Sharing the kinetic energy among the terms of the potential −4/r + r³

In the continuum in three dimensions, H = −∇² + V(r) (ħ = 1, mass ½), with V(r) = −4/r + r³. Bound the lowest level E for ℓ = 0, ℓ = 4 and ℓ = 6 by splitting H into two one-term problems. Errors, in brackets, are relative to the kinetic energy.

Bounds are rounded outwards (lower ones down, upper ones up), and the scaled levels ε are rounded down. Errors come from the printed numbers.

Give each term a share x of T = −∇². The lowest level of a sum is at least the sum of the lowest levels, which by scaling are 16ε/x for −4/r and x^(3/5) ε for r³. Each ε is the level for coefficients of unit size. It depends on λ, where the centrifugal term is (λ² − ¼)/r². For −1/r, ε = −1/(1 + 2λ)². Validated node counts bound ε from below in the other cases. The best shares make ⟨T⟩ equal in the pieces' own ground states. Next, λ²/r² can have its own shares y, so that a piece's kinetic part is proportional to x(−d²/dr² − 1/(4r²)) + yλ²/r², and its own λ is λ√(y/x). The best y make the pieces agree on ⟨1/r²⟩ too. Moments are uncertified, as is a piece's slack, which is its energy in the true state minus its lowest level. Errors are measured from the middle of the true level's interval.

For ℓ = 0, λ = 0.5, and the true level has −3.3980 < E < −3.3979, ⟨T⟩ ≈ 5.26 and ⟨1/r²⟩ ≈ 9.90. With ε = −0.25 and 3.45056, equal shares give −8.000 + 2.277, or E ≥ −5.73 (44%), and ⟨T⟩ ≈ 16.0 and 2.73. Shares 0.891 and 0.109 give −4.489 + 0.913, or E ≥ −3.58 (3.5%), with ⟨T⟩ ≈ 5.04 and 5.02, and ⟨1/r²⟩ ≈ 10.1 and 6.33. With both kinds of share:
term | x | y | own λ | ε | level | ⟨1/r²⟩ | share of slack
−4/r | 0.81 | 0.9534 | 0.54246 | −0.230051 | −4.544 | 9.92 | 33%
r³ | 0.19 | 0.0466 | 0.24762 | 2.80235 | 1.035 | 9.92 | 67%
This sums to E ≥ −3.51 (2.1%), so y removes 38% of the error. The radial function exp(−½r/b) has ⟨H⟩ ≈ 0.25/b² − 2/b + 60b³. At b = 0.212 that is 5.5625 − 9.4340 + 0.5717, so E ≤ −3.299 (1.9%). The radial function exp(−½(r/b)^1.2) has ⟨H⟩ ≈ 0.467023/b² − 2.71637/b + 18.0541b³. At b = 0.297 that is 5.2945 − 9.1460 + 0.4730, so E ≤ −3.378 (0.38%).

For ℓ = 4, λ = 4.5, and the true level has 13.12920 < E < 13.12921, ⟨T⟩ ≈ 9.83 and ⟨1/r²⟩ ≈ 0.394. With ε = −0.01 and 15.5358, equal shares give −0.3200 + 10.2498, or E ≥ 9.92 (33%), and ⟨T⟩ ≈ 0.640 and 12.3. Shares 0.127 and 0.873 give −1.2598 + 14.3200, or E ≥ 13.060 (0.70%), with ⟨T⟩ ≈ 9.92 and 9.84, and ⟨1/r²⟩ ≈ 0.441 and 0.390. With both kinds of share:
term | x | y | own λ | ε | level | ⟨1/r²⟩
−4/r | 0.034 | 0.145 | 9.2930 | −0.0026068 | −1.22673 | 0.396
r³ | 0.966 | 0.855 | 4.2336 | 14.6544 | 14.35338 | 0.394
This sums to E ≥ 13.1266 (0.027%), so y removes 96% of the error. The radial function r⁴ exp(−½(r/b)^2.1) has ⟨H⟩ ≈ 6.27762/b² − 1.9529/b + 11.25542b³. At b = 0.799 that is 9.83335 − 2.44418 + 5.74119, so E ≤ 13.1304 (0.012%).

For ℓ = 6, λ = 6.5, and the true level has 20.33340 < E < 20.33341, ⟨T⟩ ≈ 13.9 and ⟨1/r²⟩ ≈ 0.282. With ε = −1/196 and 22.4001, equal shares give −0.16 + 14.78, or E ≥ 14.6 (41%), and ⟨T⟩ ≈ 0.327 and 17.7. Shares 0.0767 and 0.9233 give −1.0643 + 21.3528, or E ≥ 20.288 (0.33%), with ⟨T⟩ ≈ 13.9 and 13.9, and ⟨1/r²⟩ ≈ 0.305 and 0.280. With both kinds of share:
term | x | y | own λ | ε | level | ⟨1/r²⟩
−4/r | 0.018 | 0.0846 | 14.092 | −0.00117417 | −1.04371 | 0.282
r³ | 0.982 | 0.9154 | 6.2757 | 21.6103 | 21.37606 | 0.282
This sums to E ≥ 20.3323 (0.0079%), so y removes 98% of the error. The radial function r⁶ exp(−½(r/b)^2.2) has ⟨H⟩ ≈ 9.8926/b² − 1.758778/b + 14.18972b³. At b = 0.845 that is 13.85470 − 2.08139 + 8.56138, so E ≤ 20.3347 (0.0093%).